A bulk donor with Weyl spin–orbit coupling, in a Zeeman field

In effective atomic units, H = ½p² + 0.2σ·p − 0.05σ_z − 1/r, with Pauli matrices σ. Enclose E, the lowest level with J_z = L_z + σ_z/2 = −3/2, in the 3D continuum.

Bounds are rounded outwards (lower ones down, upper ones up). Gaps and percentages come from the printed numbers.

Without the attraction, H₀ has the lowest band ½p² − √((0.2p_x)² + (0.2p_y)² + (0.2p_z − 0.05)²). At its minimum the spin lies along the field, and the energy is E₀ = −0.2²/2 − 0.05 = −0.07.

Absorbing the coupling into a matrix gauge field costs at most (0.04 + 0.04 + 0.04)/2, so the diamagnetic inequality gives E ≥ −0.5 − 0.06 − 0.05 = −0.61. Giving 0.355p² to the attraction puts its lowest level in this sector, n = 2, at −0.125/0.71. Then the band of H₀ − 0.355p² starts at −0.2²/0.58 − 0.05 = −69/580. Together, E ≥ −0.2951. From above, the trial function r e^(−λr) with nℓ, m, spin = 2p, −1, ↓ has ⟨H⟩ = 0.5λ² − 0.5λ + 0.05, and λ = 0.5 gives E ≤ −0.075.

To prove E ≥ ε, show that H − ε has no negative eigenvalue. For a share t of the kinetic energy, write H − ε = [t(p² + λ²)/2 − 1/r] + W. The bracket is diagonal in the Sturmians, which are Coulomb functions with the common exponent λ and ⟨1/r⟩ = 1, here times i^ℓ. Its entries are tλn − 1, with n = radial nodes + ℓ + 1, so only the first few are negative. If W ≥ 0, then W ≥ WP(PWP)⁻¹PW for any projector P (Aronszajn), and with P on a few Sturmians that leaves a finite matrix. For one function φ, with w = ⟨s, Wφ⟩ on each Sturmian s, the determinant changes sign, so that one negative eigenvalue is lifted, if ⟨φ, Wφ⟩ + Σw²/(tλn − 1) < 0. Sturmians left out of a table have w = 0.

Take t = 0.64, λ = 0.6 and ε = −0.221. Then the band of H₀ − 0.32p² starts at −0.2²/0.72 − 0.05 = −19/180. That is at least ε + tλ²/2 = −0.1058, so W ≥ 0. For the single Sturmian φ with nℓ, m, spin = 2p, −1, ↓,
  Wφ = [0.432/r + 0.041 + 0.2σ·p − 0.05σ_z]φ.
The table has each operator's element between s and φ at λ = 1. By scaling, w is their sum with the weights 0.041/0.6 ≈ 0.068333, 0.2 and −0.05/0.6 ≈ −0.083333, plus 0.432 for s = φ.
s (nℓ, m, spin) | overlap | σ·p | σ_z | w | tλn − 1 | w²/(tλn − 1)
2p, −1, ↓ | 2 | 0 | −2 | 0.7353 | −0.232 | −2.330
3p, −1, ↓ | −1 | 0 | 1 | −0.1517 | 0.152 | 0.1514
3d, −1, ↓ | 0 | −1 | 0 | −0.2000 | 0.152 | 0.2632
3d, −2, ↑ | 0 | 2 | 0 | 0.4000 | 0.152 | 1.053
The last column and ⟨φ, Wφ⟩ = 0.7353 add up to −0.13 < 0. That lifts the bracket's only negative entry, so E ≥ −0.221.

Now P takes all Sturmians with n ≤ N. The upper bound is Rayleigh–Ritz's in the same shells, with its own λ, and both are checked in interval arithmetic.
N | functions | λ | t | lower | upper | gap/binding | seconds, given λ
2 | 1 | 0.6 | 0.64 | −0.221 | −0.07 | 1.4 | 0.009
3 | 4 | 0.55 | 0.58 | −0.1862 | −0.1753 | 0.10 | 0.01
4 | 9 | 0.55 | 0.55 | −0.17970 | −0.17891 | 0.0072 | 0.009
6 | 25 | 0.55 | 0.55 | −0.1792677 | −0.1792648 | 2.7e-5 | 0.01
8 | 49 | 0.55 | 0.55 | −0.1792662572 | −0.1792662486 | 7.9e-8 | 0.01
The binding energy obeys 0.1092662486 ≤ E₀ − E ≤ 0.1092662572, and relative gaps use its lower end. The earlier lower bounds fall short of the best upper one by 394% (diamagnetic inequality), 106% (shared kinetic energy) and 38% (one-function projection).

Perturbation theory from −1/8 adds 0.05 at first order, and −0.1 (ℓ = 2) at second order. Its total, −0.17500, is above the best upper bound by 3.9% of the binding energy.

Keeping only the lowest angular momenta, at N = 6 and the same λ, with t searched afresh:
max ℓ | its weight in ψ at N = 8 (uncertified) | lower | upper
1 | 0.4396 | −0.219 | −0.07
2 | 0.5289 | −0.1832 | −0.1765
3 | 0.0306 | −0.179353 | −0.179170
4 | 8.4e-4 | −0.1792688 | −0.1792629

The best Ritz function's moments (uncertified), with the first trial's in brackets, are ⟨1/r⟩ ≈ 0.240 (0.250), ⟨r⟩ ≈ 5.21 (5.00), ⟨σ·p⟩ ≈ −0.542 (0) and ⟨σ_z⟩ ≈ 0.102 (−1.00).

Varying the Zeeman field:
Zeeman field | E₀ | binding at least | at most
0 | −0.02 | 0.17152 | 0.17153
0.025 | −0.045 | 0.13642 | 0.13643
0.05 | −0.07 | 0.10926 | 0.10927
0.1 | −0.12 | 0.08099 | 0.08100
0.2 | −0.22 | 0.06656 | 0.06657

The sector's lowest level of H + gσ_z is concave in g, and its slope is the mean ⟨σ_z⟩. So the chords between lower bounds at ±g and E ≤ −0.1792662486 enclose that mean.
g | lower at g | lower at −g | mean ≥ | ≤
0.01 | −0.1790174215 | −0.1810555419 | 0.02 | 0.18
0.002 | −0.1790928769 | −0.1795016342 | 0.086 | 0.118
0.0002 | −0.1792461271 | −0.1792870075 | 0.1006 | 0.1038